The dipole moment μ_z of triplet CrO₂ from density matrices under an energy cap

CrO₂ lies in the yz plane, with z pointing from Cr along the bisector of its two equal bonds. It has Cr–O = 1.58 Å and ∠OCrO = 130°. Ĥ is the Coulomb Hamiltonian of 8 electrons (32 more are frozen) in 8 orbitals: 9a₁² 3b₁² 6b₂² 4b₁¹ 10a₁¹ of Hartree–Fock (ROHF) in def2-TZVP, and the lowest 3 of the 4 virtual combinations closest to the MINAO space. Its rounded integrals define a finite-basis problem, not the continuum one. Energies are in mEh, with totals counted from E(ROHF) = −1192.929 Eh. The spin-averaged Fock levels are 9a₁ −473 (95% on O), 3b₁ −467 (95% on O), 6b₂ −453 (99% on O), 4b₁ −216 (96% on Cr), 10a₁ −215 (96% on Cr), 11a₁ 9 (91% on Cr), 2a₂ 121 (70% on Cr) and 7b₂ 165 (62% on Cr). Percentages are uncertified weights of orbitals on sets of like atoms and, below, of vectors in excitations i → a of the ROHF determinant (only the largest are listed).

ψ is the lowest of 592 ³B₁ states (in C₂v), and A is the dipole moment μ_z, Σqz over all charges q, about the centre of nuclear charge (in D). Operators are projected on these states. Enclose ⟨A⟩ in ψ by semidefinite programs over the 319 elements of the spin-averaged one- and two-electron density matrices, given the electron number N, the spin S and an upper bound U on the energy. Only the mean of S² is imposed, which is weaker than working in the state of largest S_z. Bounds are rounded outwards. Widths are taken from the printed bounds; other table entries, intermediate steps and diagnostics use unrounded values.

The one-electron matrix of A has the rounded eigenvalues −1.98, −1.92, −1.72, 0.38, 0.42, 1.23, 1.47, 2.07, and the frozen electrons add 2.44. Filling the unrounded ones from either end with 5 up spins and 3 down spins gives A₋ = −8.1 ≤ A ≤ A₊ = 12.8. Shell by shell, ROHF gives 2.441 (frozen electrons) − 2×1.766 (9a₁) − 2×1.695 (3b₁) − 2×1.857 (6b₂) + 1.445 (4b₁) + 1.290 (10a₁) ≈ −5.46. Every state has ⟨O†O⟩ ≥ 0 for O ~ aa (D), a†a† (Q) and a†a (G), and ⟨O†O + OO†⟩ ≥ 0 for aaa (T1) and a†aa (T2). For O ~ a†a that keep its spin and spatial symmetry, the eigenstate ψ also obeys 5 Brillouin equations ⟨[Ĥ, O]⟩ = 0 (B) and, being the lowest, stability, ⟨[O†, [Ĥ, O]]⟩ ≥ 0 (St). So ⟨A⟩ lies between the extremes of A over all density matrices that pass these tests and have ⟨Ĥ⟩ ≤ U; no gap is needed. With U = −36.13, from full CI, verified dual solutions give these intervals, whose widths are in units of 0.111, the distance from ROHF's −5.459 to the uncertified true −5.348:
conditions | largest block | seconds | energy ≥ | ⟨A⟩ | width
D and occupations ≤ 2 | 13 | 0.13 | −2476 | [−8.1, 8.5] | 150
DQ | 13 | 0.15 | −1182 | [−6.6, 5.2] | 110
DQG | 18 | 0.33 | −52 | [−5.8, −4.2] | 14
DQG + B | 18 | 0.33 | −52 | [−5.6, −4.5] | 9.9
DQG + T1 + T2 | 132 | 6.7 | −38.1 | [−5.55, −5.07] | 4.3
DQG + T1 + T2 + B | 132 | 6.7 | −38.1 | [−5.42, −5.20] | 2.0

B removes 31% of the DQG width. It cannot raise the energy bound, since the relaxed set is closed under orbital rotations. T1 and T2 take the distance from that bound to U from 15.87 to 1.97, for which a square-root law predicts a width of 1.6×√(1.97/15.87) ≈ 0.56; it is 0.48. Keeping occupations between 0 and 2, DQG + B gives [−5.8, −4.1] without D, [−5.7, −4.1] without Q and [−6.4, 4.8] without G.

On states of this N and S, with the squares O†O sorted by O's spin, the DQG certificates read, with rounded multipliers, A + 5.8 ⪰ 0.0137(U − Ĥ) + squares, whose mean in ψ includes 40% from singlet G, 25% from triplet Q and 12% from singlet Q; and −4.2 − A ⪰ 0.0370(U − Ĥ) + squares, whose mean in ψ includes 68% from singlet G, 11% from triplet G and 7.7% from singlet D. DQG's extreme one-electron density matrices (uncertified) differ most in:
element | of A | at the minimum | in ψ | at the maximum
9a₁–11a₁ | 0.69 | −0.216 | −0.038 | 0.217
6b₂–7b₂ | 0.38 | −0.091 | 0.047 | 0.162
10a₁–11a₁ | 0.42 | −0.140 | −0.020 | 0.079
9a₁–10a₁ | 0.46 | −0.042 | −0.0002 | 0.095
The minimum has |⟨[Ĥ, O]⟩| = 79 for the rotation of 6b₂ into 7b₂, and a violated doublet T2 condition, led by a†(10a₁) a(10a₁) a(2a₂). The maximum has |⟨[Ĥ, O]⟩| = 110 for the rotation of 9a₁ into 11a₁, and a violated doublet T2 condition, led by a†(7b₂) a(7b₂) a(9a₁).

Looser caps give these intervals, beside the extremes over genuine states under the same cap:
cap U | all ³B₁ states (uncertified) | DQG | DQG + B | DQG + B + St
none | – | [−8.1, 12.8] | [−7.4, 12.3] | [−6.7, 6.4]
0 (ROHF) | [−6.0, −3.9] | [−6.2, −3.1] | [−5.9, −3.7] | [−5.9, −3.7]
−35.0 (CISD) | [−5.51, −5.16] | [−5.8, −4.1] | [−5.6, −4.4] | [−5.6, −4.4]
−36.13 (full CI) | [−5.360, −5.335] | [−5.8, −4.2] | [−5.6, −4.5] | [−5.6, −4.5]

With no cap, B and St leave 63% of DQG's interval, and B alone 94%. The ROHF value, −5.459, is first excluded by DQG + T1 + T2 + B, and that proves that correlation in this space raises ⟨A⟩ by 0.03 to 0.26 D. ⟨A⟩ is negative, as DQG is the first to prove.